Raising a lower bound a few operators at a time: 3 electrons in 4 orbitals of the radical cation of cis-hex-3-ene-1,5-diyne

C₆H₄⁺, the radical cation of cis-hex-3-ene-1,5-diyne (SMILES C#C/C=C\C#C, with its heavy atoms numbered from the left). Bond lengths in Å: C1–C2 1.22; C2–C3 1.38; C3–C4 1.39. We keep 3 electrons in 4 localized ROHF/6-31G* orbitals of the doublet, and freeze the other 36. Filled in the mean field: 1 = π(C1–C2–C3). Half filled: 2 = p(C1) − p(C3) − p(C4) + p(C6). Empty: 3 = π*(C3–C4), 4 = π*(C1–C2).

Let a_p and b_p remove an up and a down electron from orbital p, and E_pq = a_p†a_q + b_p†b_q. Then H = Σ h_pq E_pq + ½ Σ (pq|rs) (E_pq E_rs − δ_qr E_ps) is defined by these rounded integrals, with h_pq = h_qp and (pq|rs) = (qp|rs) = (rs|pq). Any others are set to zero. That can drop small repulsion integrals, apart from their mean field, which we add to h. With that and the rounding, this H is only a model of the active space. Energies are in millihartree.
h11 = −1308, h22 = −1039, h33 = −782, h44 = −864, h12 = −18, h13 = −15, h14 = 77, h23 = 97, h24 = −2, h34 = 46
(11|11) = 413, (11|22) = 279, (11|33) = 294, (11|44) = 419, (22|22) = 303, (22|33) = 345, (22|44) = 260, (33|33) = 471, (33|44) = 235, (44|44) = 504
(12|12) = 69, (13|13) = 41, (14|14) = 97, (23|23) = 89, (24|24) = 44, (34|34) = 15
(11|12) = 47, (11|13) = −4, (11|14) = −52, (11|23) = −67, (11|24) = 5, (11|34) = 33, (22|12) = −29, (22|13) = 15, (22|14) = −6, (22|24) = −20, (22|34) = 2, (33|12) = −76, (33|13) = 44, (33|14) = −28, (33|24) = −54, (33|34) = 3, (44|12) = 96, (44|13) = −32, (44|14) = −5, (44|23) = −56, (44|24) = 53, (44|34) = 25
(12|13) = −37, (12|14) = 8, (12|23) = −7, (12|24) = 37, (12|34) = 5, (13|14) = 3, (13|23) = −36, (13|24) = −10, (13|34) = 6, (14|23) = 14, (14|24) = 48, (14|34) = −25, (23|24) = −8, (23|34) = −28, (24|34) = −7

E₀ is the lowest energy of this finite-basis H for N↑ = 2 up and N↓ = 1 down electrons. Write u_p = a_p†a_p and d_p = b_p†b_p for the occupations. ⟨H⟩ is linear in the moments, the expectation values of normal-ordered products, which make up the reduced density matrices (RDMs). As H is real, we can take the state to be real, so that a product and its adjoint have the same moment. Minimizing ⟨H⟩ over all values of the moments that meet a chosen set of necessary conditions is a semidefinite program, and gives a lower bound (the variational 2-RDM method, or bootstrap).

The N-representability conditions that we impose are:
- Sum rules: ⟨(N↑ − 2)X⟩ = ⟨(N↓ − 1)X⟩ = 0, where X is 1, a_p†a_q or b_p†b_q.
- Box bounds: a product of occupations has a moment between 0 and 1, and any other moment is within ±0.5.
- ⟨A†A⟩ ≥ 0 for each single operator A that is a product of one or two creators or annihilators.
- The square O†O has ⟨O†O⟩ ≥ 0 for every real combination O of the operators in a chosen basis, so that their moment matrix ⟨A†B⟩ is positive semidefinite. It has a block for each way of changing N↑ and N↓: a†a (with b†b and 1), a†b, b†a, aa, ba, bb, a†a†, a†b†, b†b†, a, b, a† and b†. Complete blocks give the P (pair), Q (hole pair) and G (particle–hole) conditions.

This H is small enough to diagonalize, so we do that first. To make a trial state, we take the main kets of the exact lowest state, and optimize and round their amplitudes. This trial state, which we don't normalize, gives an upper bound. In its kets, pq creates the singlet pair a_p†b_q† + a_q†b_p†, pp creates a_p†b_p†, and a lone p creates a_p†.
ψ = 500|11 2⟩ − 55|44 2⟩ − 43|12 4⟩ + 29|44 1⟩ − 23|22 3⟩ − 22|33 1⟩ − 21|33 2⟩ + 18|11 4⟩ − 15|14 2⟩ + 11|22 1⟩ + 8|22 4⟩ + 6|13 4⟩ + 5|34 2⟩ + 4|12 3⟩ − 4|14 3⟩ − 4|23 1⟩ + 3|44 3⟩
Its energy is U ≈ −2777.003, and its correlation energy, counted from its first ket, is 24. The orbitals hold 1.95, 1.00, 0.01 and 0.04 electrons. By the gap we mean U minus the lower bound, and by a gain or loss a rise or fall of the lower bound. We also solve with complete blocks beforehand, and use that bound and E₀ to judge our progress and decide when to stop.

We start from 44 operators, and add 36 by a quick search that, after each solve, takes the candidate with the highest estimated gain per operator. That gives this basis:
Complete blocks: b†a, ba, bb, a†a†, b†b†
Block a†a: a1†a3, a2†a3, a2†a4, a3†a1, a3†a2, a4†a1, a4†a2, b1†b2, b1†b3, b1†b4, b2†b1, b3†b1, b4†b1
Block a†b: a1†b1, a1†b2, a1†b3, a2†b1, a2†b2, a3†b1, a4†b1
Block a†b†: all but a2†b2†, a2†b3†, a2†b4†, a3†b1†, a3†b4† and a4†b1†
The bound is then −2779.417.

At each step we look for single operators or small groups that would rule out the current minimizer, and shortlist them, mainly by cheap estimates that use ψ. We try each candidate by solving again, and keep the one that raises the bound most per operator. Those that we show or work through are picked afterwards: the winner, and a sample that favours large gains and violations. Choices are made before rounding, and ties or very near ties are broken arbitrarily. Gains, losses and computed bounds follow from the rounded gaps, so a very small gain or loss shows as zero. Moments, matrix entries, weights and other diagnostics are each rounded from unrounded values, so they can disagree in the last digits, or show as zero when small. Numbers are computed in floating point unless they are called proved. Proved bounds are rounded outwards, and the windows between them come from the printed numbers, as do percentages. By the minimizer we mean the optimal moments, taken near their analytic centre if they aren't unique.

The dual solution is a certificate: it writes ⟨H⟩ as the bound plus nonnegative terms, such as weighted squares. A term's slack is its value in ψ, so the slacks add up to the gap and show where the bound, or ψ, falls short. In a tight certificate, an operator's square can therefore have a large weight only if the operator nearly annihilates ψ. A certificate's split into squares isn't unique, so squares that we quote in different places can come from different splits.

Step 1. The gap is 2.414. We try 36 candidates, and show 10.
(a) The minimizer has ⟨a1†b3†b1a2⟩ = 0.009 (0.000 in ψ; coefficient −74 in ⟨H⟩, counting every term with this moment) and ⟨u2⟩ = 0.976 (0.986 in ψ). For A = b1†b3, B = a1†a2 and C = a4†a2,
⟨A†A⟩ = ⟨d3⟩ − ⟨d1d3⟩ = 0.0042
⟨A†B⟩ = ⟨a1†b3†b1a2⟩ = 0.0087, ⟨B†B⟩ = ⟨u2⟩ − ⟨u1u2⟩ = 0.010
⟨A†C⟩ = ⟨a2†b1†b3a4⟩ = 0.013, ⟨B†C⟩ = −⟨u2a1†a4⟩ = −0.057, ⟨C†C⟩ = ⟨u2⟩ − ⟨u2u4⟩ = 0.97
So O = A − 0.9B − 0.1C has ⟨O†O⟩ = −0.0065, against 0.017 in ψ.
Adding a1†a2 gains 0.448.
(b) The minimizer has ⟨a1†b3†b1a2⟩ = 0.009 (0.000 in ψ; coefficient −74 in ⟨H⟩) and ⟨d1⟩ = 0.964 (0.970 in ψ). For A = a2†b3 and B = a1†b1,
⟨A†A⟩ = ⟨d3⟩ − ⟨u2d3⟩ = 0.002
⟨A†B⟩ = −⟨a1†b3†b1a2⟩ = −0.0087, ⟨B†B⟩ = ⟨d1⟩ − ⟨u1d1⟩ = 0.004
So O = A + 0.9B has ⟨O†O⟩ = −0.010, against 0.0054 in ψ.
Adding a2†b3 gains 0.550.
Gains from other candidates: a2†a1 → 0.008; d1 → 0.136; b2†b3 → 0.033; a1†b4 → 0.308; a3†b2 → 0.173; a3†b3 → 0.209; a2†b3† → 0.045; a3†b1† → 0.076.
We keep a2†b3. To see why a2†b3 and a3†b1 go together, note that a2†b3|33 1⟩ = a3†b1|11 2⟩. These kets have amplitudes −22 and 500 in ψ, so they cancel in a2†b3 + 0.044 a3†b1. Its square averages to 0.00015 in ψ, against 0.0020 for a2†b3 alone. The new certificate has a2†b3 in the square of a2†b3 + 0.83 a1†b1 − 0.6 a2†b1 + 0.07 a3†b1 + …, with weight 44, and its cross terms with a2†b3 supply all of the coefficient −74 of ⟨a1†b3†b1a2⟩ in ⟨H⟩.

Step 2. The gap is 1.864. We try 35 candidates.
Slack in each block or other part of the certificate, leaving out any that rounds to zero: a†a 0.38, a†b 0.11, ba 0.55, a†a† 0.71, a†b† 0.11.
Terms with most slack, taking at most one from each block: the square of a1†a4† − 0.93 a1†a3† + 0.9 a2†a4† + 0.64 a2†a3† + … with weight 37 has 0.51; the square of b1a4 + 0.79 b1a3 + 0.75 b2a3 − 0.67 b4a2 + … with weight 54 has 0.45.
The off-diagonal moments that lower the minimizer's energy most, relative to ψ, are ⟨a1†a2†a4a3⟩ = 0.06 (0.02 in ψ; coefficient −48 in ⟨H⟩), ⟨a2†a3⟩ = −0.008 (−0.001 in ψ; coefficient 194 in ⟨H⟩), ⟨b1†b4⟩ = −0.045 (−0.037 in ψ; coefficient 154 in ⟨H⟩) and ⟨a2†b1†b2a4⟩ = −0.091 (−0.083 in ψ; coefficient 74 in ⟨H⟩).
As a check, we then solve for each operator not yet in block a†a, with these gains: the constant → 0.127; u1 → 0.112; a1†a2 → 0.004; a1†a4 → 0.322; a2†a1 → 0.006; u2 → 0.147; u3 → 0.030; a3†a4 → 0.004; a4†a3 → 0.008; u4 → 0.035; d1 → 0.119; d2 → 0.027; b2†b3 → 0.014; b2†b4 → 0.010; b3†b2 → 0.013; d3 → 0.007; b3†b4 → 0.002; b4†b2 → 0.001; b4†b3 → 0.002; d4 → 0.004.
And for each not yet in block a†b: a1†b4 → 0.318; a2†b4 → 0.058; a3†b2 → 0.170; a3†b3 → 0.173; a3†b4 → 0.248; a4†b2 → 0.035; a4†b3 → 0.005; a4†b4 → 0.083.
And for each not yet in block a†b†: a2†b2† → 0.025; a2†b3† → 0.002; a2†b4† → 0.007; a3†b1† → 0.054; a3†b4† → 0.010; a4†b1† → 0.011.
The best of these is also the best of our candidates. We keep a1†a4, which moves an electron from π*(C1–C2) to π(C1–C2–C3). Note that a1†a4|44 2⟩ = b4†b1|11 2⟩. These kets have amplitudes −55 and 500 in ψ, so they cancel in a1†a4 + 0.11 b4†b1. Its square averages to 0.0038 in ψ, against 0.015 for a1†a4 alone. The new certificate has a1†a4 in the square of b1†b4 − 0.69 b1†b3 − 0.53 b1†b2 + 0.42 a1†a4 + …, with weight 131, and its cross terms with a1†a4 supply 109 of the coefficient 194 of ⟨a1†b4†b1a4⟩ in ⟨H⟩.

In tables, O combines the new operators, and perhaps some already in the basis, so that its square has a negative average at the minimizer.

Step 3. The gap is 1.542. We try 38 candidates, and show 7.
The minimizer has ⟨a1†b1†b4a2⟩ = −0.014 (0.004 in ψ; coefficient 16 in ⟨H⟩), ⟨d1⟩ = 0.965, ⟨d4⟩ = 0.016, ⟨u1d4⟩ = 0.005, ⟨u2d1⟩ = 0.961, ⟨u4d1⟩ = 0.01, ⟨d1a2†a4⟩ = 0.044 and ⟨a1†b1†b4a4⟩ = −0.107. For O = a1†b4 − 0.9 a2†b1 − 0.2 a4†b1,
⟨O†O⟩ = [⟨d4⟩ − ⟨u1d4⟩] + 0.81[⟨d1⟩ − ⟨u2d1⟩] + 0.04[⟨d1⟩ − ⟨u4d1⟩] + 1.8⟨a1†b1†b4a2⟩ + 0.4⟨a1†b1†b4a4⟩ − 0.36⟨d1a2†a4⟩ = 0.011 + 0.003 + 0.038 − 0.025 − 0.043 − 0.016 = −0.032, against 0.0037 in ψ.
Adding a1†b4 gains 0.269.
Other candidates:
add | O | ⟨O†O⟩ | in ψ | gain
a2†a1 | b1†b4 + 0.9 a2†a1 + 0.2 a4†a1 | −0.025 | 0.017 | 0.025
a2†b4 | a2†b2 + a2†b4 − 0.5 a1†b2 − 0.15 a4†b1 | −0.0044 | 0.00046 | 0.056
a3†b2 | a1†b1 − 0.7 a2†b1 − 0.4 a3†b2 | −0.0017 | 0.0014 | 0.144
a3†b4 | a1†b1 − a2†b1 − 0.4 a3†b4 | −0.0029 | 0.0013 | 0.179
a2†b4† | a1†b1† + 0.8 a2†b4† + 0.1 a4†b4† | −0.015 | 0.012 | 0.028
a3†b1† | a1†b1† − 0.4 a1†b4† − 0.15 a3†b1† + 0.09 a4†b4† − 0.05 a3†b2† + 0.05 a3†b3† | −0.00042 | 0.0018 | 0.050
We keep a1†b4, which moves an electron from π*(C1–C2) to π(C1–C2–C3) and flips its spin. Note that a1†b4|44 2⟩ = −a4†b1|11 2⟩. These kets have amplitudes −55 and 500 in ψ, so they cancel in a1†b4 − 0.11 a4†b1. Its square averages to 0.00013 in ψ, against 0.012 for a1†b4 alone. The new certificate has a1†b4 in the square of a1†b4 + 0.29 a1†b3 − 0.22 a1†b2 − 0.09 a4†b1 + …, with weight 275, and its cross terms with a1†b4 supply 49 of the coefficient 194 of ⟨a1†b1†b4a4⟩ in ⟨H⟩.

Step 4. The gap is 1.273. We try 32 candidates, and show 6.
Slack by part: a†a 0.24, a†b 0.08, ba 0.23, a†a† 0.72.
Terms with most slack: the square of a1†a4† − 0.62 a1†a3† + 0.31 a2†a4† + 0.31 a2†a3† + … with weight 65 has 0.45; the square of b2a3 − 0.9 b3a3 − 0.63 b4a3 + 0.37 b1a4 + … with weight 74 has 0.19; the square of a2†a4 + 0.88 b1†b2 − 0.83 a1†a3 − 0.63 b1†b3 + … with weight 67 has 0.14.
Off the diagonal, the energy is lowered most by ⟨a1†a2†a4a3⟩ = 0.041 (0.019 in ψ; coefficient −48 in ⟨H⟩), ⟨u1b1†b2⟩ = −0.034 (−0.024 in ψ; coefficient 94 in ⟨H⟩) and ⟨a2†b1†b2a4⟩ = −0.092 (−0.083 in ψ; coefficient 74 in ⟨H⟩).
The minimizer has ⟨u3u4⟩ = 0.009 (0.000 in ψ). For A = a4†a3 and B = b2†b4,
⟨A†A⟩ = ⟨u3⟩ − ⟨u3u4⟩ = 0.0009
⟨A†B⟩ = ⟨a3†b2†b4a4⟩ = −0.0063, ⟨B†B⟩ = ⟨d4⟩ − ⟨d2d4⟩ = 0.016
So O = A + 0.4B has ⟨O†O⟩ = −0.0016, against 0.0040 in ψ.
Adding a4†a3 and b2†b4 gains 0.202, and separately they gain 0.041 and 0.012.
Other candidates:
add | O | ⟨O†O⟩ | in ψ | gain
a3†b2 | a1†b1 + 0.8 a1†b2 − 0.8 a2†b1 − 0.7 a3†b2 | −0.0040 | 0.0020 | 0.218
a3†b2, a3†b4, a4†b2 | a1†b2 + 0.5 a4†b2 − 0.3 a3†b2 − 0.2 a3†b4 + 0.03 a3†b1 | −0.0024 | 0.0010 | 0.284
a3†b4 | a2†b1 − 0.8 a1†b1 + 0.4 a3†b4 | −0.0020 | 0.0010 | 0.227
a3†b4, a4†b2, a4†b4 | a1†b2 − a2†b2 + 0.9 a4†b4 + 0.8 a4†b2 − 0.6 a3†b4 + 0.1 a4†b1 | −0.0074 | 0.0016 | 0.261
a4†b4 | a4†b4 − 0.6 a2†b2 + 0.5 a2†b1 + 0.1 a4†b1 | −0.0017 | 0.00015 | 0.041
We keep a3†b4, which moves an electron from π*(C1–C2) to π*(C3–C4) and flips its spin.

Step 5. The gap is 1.046. We try 30 candidates, and show 9.
(a) For A = a1†b1, B = a3†b2 and C = a4†b1,
⟨A†A⟩ = ⟨d1⟩ − ⟨u1d1⟩ = 0.00314
⟨A†B⟩ = −⟨a1†b2†b1a3⟩ = 0.00233, ⟨B†B⟩ = ⟨d2⟩ − ⟨u3d2⟩ = 0.0096
⟨A†C⟩ = −⟨d1a1†a4⟩ = −0.0516, ⟨B†C⟩ = −⟨a3†b1†b2a4⟩ = 0.000, ⟨C†C⟩ = ⟨d1⟩ − ⟨u4d1⟩ = 0.961
So O = A − 0.2B + 0.05C has ⟨O†O⟩ = −0.00017, against 0.00020 in ψ.
Adding a3†b2 gains 0.052.
(b) The minimizer has ⟨u3u4⟩ = 0.008 (0.000 in ψ). For A = a4†a3, B = b2†b4 and C = b3†b2,
⟨A†A⟩ = ⟨u3⟩ − ⟨u3u4⟩ = 0.0013
⟨A†B⟩ = ⟨a3†b2†b4a4⟩ = −0.0067, ⟨B†B⟩ = ⟨d4⟩ − ⟨d2d4⟩ = 0.016
⟨A†C⟩ = ⟨a3†b3†b2a4⟩ = −0.0039, ⟨B†C⟩ = 0, ⟨C†C⟩ = ⟨d2⟩ − ⟨d2d3⟩ = 0.013
So O = A + 0.4B + 0.3C has ⟨O†O⟩ = −0.0027, against 0.0031 in ψ.
Adding a4†a3, b2†b4 and b3†b2 gains 0.262, and separately they gain 0.033, 0.007 and 0.003.
(c) The minimizer has ⟨u3u4⟩ = 0.008 (0.000 in ψ). For A = a4†a3 and B = b2†b4,
⟨A†A⟩ = ⟨u3⟩ − ⟨u3u4⟩ = 0.0013
⟨A†B⟩ = ⟨a3†b2†b4a4⟩ = −0.0067, ⟨B†B⟩ = ⟨d4⟩ − ⟨d2d4⟩ = 0.016
So O = A + 0.4B has ⟨O†O⟩ = −0.0015, against 0.0040 in ψ.
Adding a4†a3 and b2†b4 gains 0.143, and separately they gain 0.033 and 0.007.
Gains from other candidates: u1 → 0.014; a1†a2 → 0.010; a1†a2 and b4†b2 → 0.043; a2†a1 → 0.007; u2 → 0.015; a2†b4 → 0.003.
We keep a4†a3, b2†b4 and b3†b2. Since b2†b4 takes an electron from the nearly empty π*(C1–C2), it nearly annihilates ψ, and its square averages to only 0.016 there. The new certificate has b2†b4 in the square of a4†a3 + 0.4 b2†b4 + 0.3 b3†b2 + 0.25 b1†b2 + …, with weight 116.

Step 6. The gap is 0.784. We try 35 candidates, and show 7.
Slack by part: a†a 0.50, a†b 0.07, ba 0.09, a†a† 0.12.
Terms with most slack: the square of a4†a3 + 0.39 b2†b4 − 0.38 b1†b3 + 0.32 b1†b4 + … with weight 115 has 0.35; the square of a1†a3† − 0.8 a2†a3† − 0.76 a2†a4† − 0.69 a1†a4† + … with weight 8.8 has 0.12.
Off the diagonal, the energy is lowered most by ⟨a1†a2†a4a3⟩ = 0.032 (0.019 in ψ; coefficient −48 in ⟨H⟩), ⟨u1b1†b2⟩ = −0.030 (−0.024 in ψ; coefficient 94 in ⟨H⟩), ⟨a1†b1†b3a3⟩ = −0.046 (−0.041 in ψ; coefficient 82 in ⟨H⟩) and ⟨a2†a3⟩ = −0.0038 (−0.0015 in ψ; coefficient 194 in ⟨H⟩).
The minimizer has ⟨u3d3⟩ = 0.0045 (0.0036 in ψ) and ⟨u2d2⟩ = 0.0039 (0.0028 in ψ). For A = a3†b3, B = a2†b2, C = a1†b4 and D = a3†b4,
⟨A†A⟩ = ⟨d3⟩ − ⟨u3d3⟩ = 0.00034
⟨A†B⟩ = −⟨a2†b3†b2a3⟩ = −0.00026, ⟨B†B⟩ = ⟨d2⟩ − ⟨u2d2⟩ = 0.00753
⟨A†C⟩ = −⟨a1†b3†b4a3⟩ = 0.00024, ⟨B†C⟩ = −⟨a1†b2†b4a2⟩ = 0.00923, ⟨C†C⟩ = ⟨d4⟩ − ⟨u1d4⟩ = 0.0117
⟨A†D⟩ = ⟨b3†b4⟩ − ⟨u3b3†b4⟩ = −0.0021, ⟨B†D⟩ = −⟨a2†b4†b2a3⟩ = −0.0005, ⟨C†D⟩ = −⟨d4a1†a3⟩ = −0.0004, ⟨D†D⟩ = ⟨d4⟩ − ⟨u3d4⟩ = 0.015
So O = A + 0.7B − 0.5C + 0.1D has ⟨O†O⟩ = −0.00041, against 0.000038 in ψ.
Adding a3†b3 gains 0.012.
Other candidates:
add | O | ⟨O†O⟩ | in ψ | gain
u1, a2†a1, u2 | a4†a3 + 0.6 b2†b4 − 0.4 u1 + 0.4 a2†a1 + 0.4 u2 + 0.4 b3†b2 | −0.0035 | 0.0045 | 0.317
u1, u2, b3†b4 | a4†a3 + 0.4 b3†b2 − 0.3 u1 + 0.3 u2 + 0.3 b2†b4 − 0.3 b3†b4 | −0.0033 | 0.0026 | 0.394
b3†b4 | a4†a3 + 0.5 b3†b2 − 0.4 b3†b4 + 0.3 b2†b4 | −0.0014 | 0.0016 | 0.200
a2†b4 | a1†b1 − a2†b4 + 0.1 a4†b1 | −0.0033 | 0.00062 | 0.010
a4†b3 | a1†b4 − 0.5 a1†b1 + 0.3 a4†b3 + 0.2 a3†b4 − 0.14 a4†b1 + 0.02 a3†b1 | −0.00022 | 0.00015 | 0.033
a4†b4 | a2†b2 + a4†b4 − 0.5 a1†b4 | −0.00043 | 0.00024 | 0.015
We keep b3†b4, which moves an electron from π*(C1–C2) to π*(C3–C4). Since b3†b4 takes an electron from the nearly empty π*(C1–C2), it nearly annihilates ψ, and its square averages to only 0.016 there. The new certificate has b3†b4 in the square of a4†a3 + 0.5 b3†b2 + 0.37 b2†b4 − 0.34 b3†b4 + 0.09 a2†a4 + …, with weight 140, and its cross terms with b3†b4 supply −8.9 of the coefficient −14 of ⟨a2†b4†b3a4⟩ in ⟨H⟩.

Step 7. The gap is 0.584. We try 33 candidates, and show 6.
Slack by part: a†a 0.36, a†b 0.07, ba 0.10, a†a† 0.05.
Terms with most slack: the square of a4†a3 + 0.49 b3†b2 + 0.37 b2†b4 − 0.33 b3†b4 + … with weight 135 has 0.20; the square of b2a4 + 0.79 b1a4 + 0.76 b2a3 − 0.74 b4a3 + … with weight 70 has 0.07; the square of a2†a3† − 0.7 a1†a3† − 0.63 a1†a4† − 0.59 a1†a2† + … with weight 20 has 0.05.
add | O | ⟨O†O⟩ | in ψ | gain
u1, a2†a1, u2 | a4†a3 + 0.6 b2†b4 + 0.5 a2†a1 − 0.4 u1 + 0.4 u2 + 0.4 b3†b2 | −0.0013 | 0.0048 | 0.300
u1, u2 | a4†a3 + 0.5 b3†b2 + 0.4 b2†b4 − 0.3 b3†b4 − 0.2 u1 + 0.2 u2 | −0.0013 | 0.0013 | 0.194
a2†b4 | a1†b1 − a2†b4 + 0.1 a4†b1 | −0.0043 | 0.00062 | 0.017
a3†b2 | a1†b4 − 0.9 a1†b1 − 0.6 a1†b2 + 0.6 a3†b2 − 0.15 a4†b1 | −0.0015 | 0.00086 | 0.043
a4†b2 | a1†b4 − 0.4 a4†b2 + 0.2 a3†b4 − 0.12 a4†b1 + 0.02 a3†b1 | −0.00048 | 0.000030 | 0.031
a4†b4 | a4†b4 + 0.8 a2†b2 − 0.6 a1†b4 − 0.5 a1†b1 | −0.00072 | 0.00041 | 0.017
We keep u1, a2†a1 and u2. The new certificate has u2 in the square of a4†a3 + 0.64 b2†b4 + 0.64 b3†b2 + 0.31 u2 + …, with weight 80.

With 11 operators added, the bound is −2777.287 and the gap is 0.284. We stop here, because little is left to gain in this way.

Gains from completing one block: a†a → 0.140; a†b → 0.118; aa → 0.000; a†b† → 0.000.
Completing every block, which gives all of P, Q and G, would leave a gap of 0.085. Adding the T1 and T2 conditions as well, ⟨O†O + OO†⟩ ≥ 0 for every cubic O, would leave 0.053.

To see which of the first 6 choices still matter, we take each out of the final basis in turn:
operators | gain when added | loss if removed now
a2†b3 | 0.550 | 0.530
a1†a4 | 0.322 | 0.328
a1†b4 | 0.269 | 0.446
a3†b4 | 0.227 | 0.175
a4†a3, b2†b4, b3†b2 | 0.262 | 0.672
b3†b4 | 0.200 | 0.183

A cheaper search takes the candidate with the highest score per operator at each step, without trying the others. Let −v be the lowest eigenvalue that the candidate's block would have at the minimizer, and s the average in ψ of that eigenvector's square. From the same start, each score picks up to 11 operators, and stops sooner if it finds no candidate that fits. These are its picks, and the gap after each:
By the violation v: a1†b4 → 2.106; a2†b3 → 1.546; a2†b4 → 1.406; a1†a4 → 1.211; a3†b2 → 1.027; u1, a2†a1, u2 and b2†b4 → 0.720; a4†a3 → 0.576; b3†b2 → 0.444.
By the relative violation v/(v + s): a2†b3 → 1.864; a1†b4 → 1.546; a3†b3 → 1.339; a2†b4 → 1.245; a4†b4 → 1.201; a3†b2 → 1.102; a3†b4 → 1.007; a4†b3 → 0.990; d1 → 0.917; a4†b2 → 0.903; a1†a4 → 0.890.
By their product v²/(v + s): a1†b4 → 2.106; a2†b3 → 1.546; a2†b4 → 1.406; a4†b4 → 1.329; a3†b2 → 1.155; a1†a4 → 1.009; u1, a2†a1, u2 and b2†b4 → 0.698; a4†a3 → 0.556.
The search above left 0.284 after 11 operators.

The sum-of-squares certificate for the conditions that we chose, rounded to rational numbers and verified in exact arithmetic, proves E₀ ≥ −2777.287. These are some of its main squares:
weight | operator | slack
476 | b4a4 + 0.21 b2a4 − 0.12 b2a3 + 0.12 b1a1 + … | 0.002
310 | b3a3 + 0.29 b2a2 − 0.29 b2a4 + 0.2 b2a3 + … | 0.006
155 | a1†b4 + 0.19 a1†b1 − 0.14 a2†b1 − 0.11 a4†b1 + … | 0.009
153 | b1†b3 − 0.58 a1†a4 − 0.45 b1†b4 − 0.27 a2†a4 + … | 0.064
81 | a4†a3 + 0.64 b3†b2 + 0.64 b2†b4 + 0.48 b1†b2 + … | 0.051
68 | b1†b4 + 0.44 a2†a3 − 0.35 a1†a3 + 0.24 a2†a4 + … | 0.024
Note that b4a4|44 2⟩ = b1a1|11 2⟩. These kets have amplitudes −55 and 500 in ψ, so they cancel in b4a4 + 0.11 b1a1. Its square averages to 0.0033 in ψ, against 0.015 for b4a4 alone.

With the trial state, we have proved −2777.287 ≤ E₀ ≤ −2777.002, a window of 0.285, or 1.2% of ψ's correlation energy. Our earlier diagonalization gave E₀ ≈ −2777.056, so the lower bound is off by 0.231 and the upper by 0.054.